Moment bounds for two spin-3/2 ions joined by a ligand at 80°

The cluster has eight orbitals and 10 electrons, with model parameters in eV:
- ions A and B: orbitals d₁, d₂ and d₃ at ε = −11; U = 6, J = 1
- ligand L: orbitals x and y at ε = −6; U = 4, J = 1.2
Each atom has Σ εᵢnᵢ + U Σ nᵢ↑nᵢ↓, plus Kanamori's (U − 5J/2)nᵢnⱼ − 2J Sᵢ·Sⱼ + J(c†ᵢ↑c†ᵢ↓cⱼ↓cⱼ↑ + h.c.) for each pair of its orbitals. The hopping −t Σσ (c†ᵢσ cⱼσ + h.c.) has t = 0.77 for A(d₁)–L(x); t = −0.77 for B(d₁)–L(x); t = 0.92 for A(d₁)–L(y) and B(d₁)–L(y); t = −0.1 for A(d₁)–B(d₁).

E(S) is this finite model's lowest energy with total spin S, measured from −60 eV, the rounded minimum without hopping. Do high-degree operators on single atoms or bilinears between atoms give the better lower bound?

Bounds are rounded outwards (lower ones down, upper ones up). Gaps and percentages come from the printed numbers, and those marked ≤ are rounded up.

Writing n(s) for n electrons with spin s, the interacting atoms have these lowest energies at and near their fillings:
- A and B: 2(0) at −17; 2(1) at −19; 3(1/2) at −21; 3(3/2) at −24; 4(0) at −19; 4(1) at −21
- L: 2(0) at −9.2; 2(1) at −11.6; 3(1/2) at −12; 4(0) at −12

Without hopping, a lowest state has 3(3/2) on A, 4(0) on L and 3(3/2) on B, at −24 − 12 − 24. With it, numerical eigenvectors give E(0) ≤ −0.83505, E(1) ≤ −0.83465, E(2) ≤ −0.83384 and E(3) ≤ −0.8326. For certified lower bounds we minimize ⟨H⟩ over symmetric moments that make ⟨X†Y⟩ positive semidefinite for X and Y in one list for the whole cluster, in a state annihilated by Σnᵢ − 10, by the total Sᶻ − S and S⁺, and by operators that lead to an impossible sector. The list always has 1, c, c† and the bilinears within each atom.

One route adds the bilinears between atoms, which gives the D, Q and G conditions. The other makes each interacting atom's density matrix positive, and adds the spin-½ parts of its cubic operators c†cc and quintic ones c†c†ccc, with adjoints, in which just one orbital, a hopping one, appears an odd number of times. For example, with A's orbitals numbered in order, the commutator of c₁↑ with that atom's energy is −11c₁↑ + 6n₁↓c₁↑ + 3n₂↑c₁↑ + 4n₂↓c₁↑ − S⁻₂c₁↓ + c†₁↓c₂↓c₂↑ + 3n₃↑c₁↑ + 4n₃↓c₁↑ − S⁻₃c₁↓ + c†₁↓c₃↓c₃↑. Spin dressing adds Sᶻc↑ + S⁻c↓, with an ion's spin and another atom's hopping electron.

constraints | moments for each S | seconds | E(0) ≥ | E(1) ≥ | E(2) ≥ | gap/|E(0)|
atomic density matrices | 125, 249, 249 | 1.4 | −1.222 | −1.186 | −1.051 | 46%
those + cubic | 245, 489, 489 | 2.1 | −0.9095 | −0.9040 | −0.8811 | 8.9%
those + cubic + quintic | 885, 1769, 1769 | 30 | −0.8991 | −0.8957 | −0.8755 | 7.7%
DQG | 159, 364, 364 | 1.4 | −0.8365 | −0.8360 | −0.83389 | 0.17%
DQG + atomic density matrices | 201, 447, 447 | 3.1 | −0.8363 | −0.8359 | −0.83389 | 0.15%
both routes | 921, 1887, 1887 | 31 | −0.8362 | −0.8358 | −0.83387 | 0.14%
both + spin dressing | 1124, 2343, 2343 | 51 | −0.83530 | −0.83508 | −0.83387 | 0.030%

For the singlet, which hopping takes down to −0.835 eV, the atomic route leaves 44 times the gap that DQG does. The trial states put the triplet 0.4 meV above the singlet, but the best bracket on E(1) is 0.43 meV wide, so the table doesn't prove that order. These are some uncertified optimal moments for S = 0, each rounded on its own, where a hop is Σσ (c†c + h.c.).

mean of | first row | with cubic | DQG | last row | trial state, symmetrized
electrons in A(d₁) | 1.000 | 1.053 | 1.104 | 1.103 | 1.103
electrons in A(d₂) | 1.076 | 1.039 | 1.000 | 1.000 | 1.000
electrons in L(x) | 1.965 | 1.893 | 1.919 | 1.922 | 1.922
electrons in L(y) | 1.733 | 1.846 | 1.872 | 1.871 | 1.871
electrons in B(d₁) | 1.000 | 1.053 | 1.104 | 1.103 | 1.103
electrons in B(d₂) | 1.075 | 1.039 | 1.000 | 1.000 | 1.000
spin squared on A | 3.485 | 3.517 | 3.565 | 3.567 | 3.567
spin squared on B | 3.486 | 3.517 | 3.565 | 3.567 | 3.567
hop A(d₁)–L(x) | 0.137 | 0.436 | 0.370 | 0.360 | 0.360
hop A(d₁)–L(y) | 0.962 | 0.556 | 0.491 | 0.495 | 0.495
hop A(d₁)–B(d₁) | −1.466 | −0.118 | −0.105 | −0.123 | −0.123
hop L(x)–B(d₁) | −0.137 | −0.436 | −0.370 | −0.360 | −0.360
spin product of A and B | −3.372 | −3.417 | −3.488 | −3.491 | −3.492

Scaling every hopping changes the comparison as follows.

S | factor | E(S) ≤ | with cubic | gap | DQG | gap
0 | 0.25 | −0.059584 | −0.06019 | 1.0% | −0.059631 | 0.079%
0 | 0.5 | −0.23103 | −0.2381 | 3.1% | −0.23113 | 0.043%
0 | 2 | −2.6321 | −3.083 | 17% | −2.6431 | 0.42%
0 | 4 | −8.6937 | −9.166 | 5.4% | −8.924 | 2.6%
1 | 0.25 | −0.059529 | −0.06015 | 1.0% | −0.059557 | ≤0.05%
1 | 0.5 | −0.23082 | −0.2376 | 2.9% | −0.23093 | 0.048%
1 | 2 | −2.6305 | −3.060 | 16% | −2.6397 | 0.35%
1 | 4 | −8.7007 | −9.123 | 4.9% | −8.844 | 1.6%
2 | 0.25 | −0.059418 | −0.05995 | 0.90% | −0.059419 | ≤0.01%
2 | 0.5 | −0.23040 | −0.2355 | 2.2% | −0.23042 | ≤0.01%
2 | 2 | −2.62747 | −2.912 | 11% | −2.62784 | 0.014%
2 | 4 | −8.0516 | −8.559 | 6.3% | −8.0985 | 0.58%